An electron outside a charged metal sphere

The sphere has radius a = 7 and charge 2, and the electron has ℓ = 8. At height z, with the centrifugal term included, v = 0.25/z − 0.25/(z + 14) − 39.5/(z + 7)² + 2/(z + 7). In atomic units H = −½ d²/dz² + V on the continuum z > 0, with a hard wall at 0 and V = −v. Enclose E, the lowest level.

Bounds are rounded outwards (lower ones down, upper ones up). Gaps and percentages come from the printed numbers.

Near 0, v ≈ 0.25/z − 211/392, and far out v ≈ 2/(z + 7) − 36/(z + 7)² + 171.5/(z + 7)⁴.

The positive function ψ = z (z + 0.094)^(−0.05358) exp(−0.03z) has
  Hψ/ψ = V − 0.00045 + 0.6/z − 0.5716074/(z + 0.094) − 0.0282254082/(z + 0.094)².
Interval arithmetic shows that this exceeds −0.0275 everywhere, so by Barta's theorem E does too.
Some values, each from the unrounded v:
z | z·v | V | Hψ/ψ
1 | −0.134 | 0.134 | 0.187
4 | −0.384 | 0.0960 | 0.104
9 | −0.111 | 0.0124 | 0.0154
20 | 0.501 | −0.0250 | −0.0240
30 | 0.836 | −0.0279 | −0.0273
40 | 1.05 | −0.0263 | −0.0260
50 | 1.20 | −0.0240 | −0.0239
90 | 1.51 | −0.0168 | −0.0169
200 | 1.76 | −0.00882 | −0.00913

Temple's E ≥ ⟨H⟩ − variance/(ρ − ⟨H⟩) needs a floor ρ under all but one level. Counting nodes in a staircase below V gives ρ = −0.02059. The trial φ = z (1 − 0.197z)exp(−0.053z) has Hφ = z (0.0269635 + 0.0002766865z)exp(−0.053z) + (V + 0.25/z)φ, so ⟨H⟩ ≈ 0.000498 − 0.023523 = −0.023025, the first term being kinetic, with variance 1.93e-5. Subtracting 1.93e-5/0.00244 gives E ≥ −0.0310.

Lehmann's and Ritz's bounds from z (1 + (α − 0.25)z)exp(−αz), with a geometric sequence of α chosen afresh in each row. The moments (uncertified) are Ritz's, and the variance is that of the mixture with the highest Temple bound. Gaps are relative to the binding at the best upper bound.
functions | first α | ratio | ⟨z⟩ | ⟨v⟩ | variance | lower | upper | gap/binding | seconds, given the α
1 | 0.053 | – | 49.9 | 0.0235 | 1.9e-5 | −0.0310 | −0.0230 | 0.32 | 0.02
2 | 0.076 | 1.2 | 41.0 | 0.0248 | 6.9e-6 | −0.0261 | −0.0240 | 0.085 | 0.02
3 | 0.11 | 1.2 | 36.8 | 0.0259 | 2.1e-6 | −0.02518 | −0.02468 | 0.020 | 0.02
5 | 0.1 | 1.2 | 35.5 | 0.0262 | 2.5e-7 | −0.024823 | −0.024785 | 0.0015 | 0.03
8 | 0.1 | 1.2 | 35.4 | 0.0262 | 1.2e-8 | −0.0247913 | −0.0247894 | 7.7e-5 | 0.05
12 | 0.08 | 1.2 | 35.4 | 0.0262 | 1.4e-11 | −0.0247897160 | −0.0247897127 | 1.3e-7 | 0.06

So −0.0247897160 ≤ E ≤ −0.0247897127. Half of the variance comes from z < 14 with one function, and from z < 33 with 12. Relative to the binding energy, the earlier lower bound falls short of the best upper one by 11% (Barta). The state is bound by about 675 meV, 1.9 nm above the wall on average.

Varying a:
a | lower | upper
2.45 | −0.024696 | −0.024695
4.9 | −0.024724 | −0.024723
7 | −0.024790 | −0.024789
9.8 | −0.024993 | −0.024992
19.6 | −0.033820 | −0.033819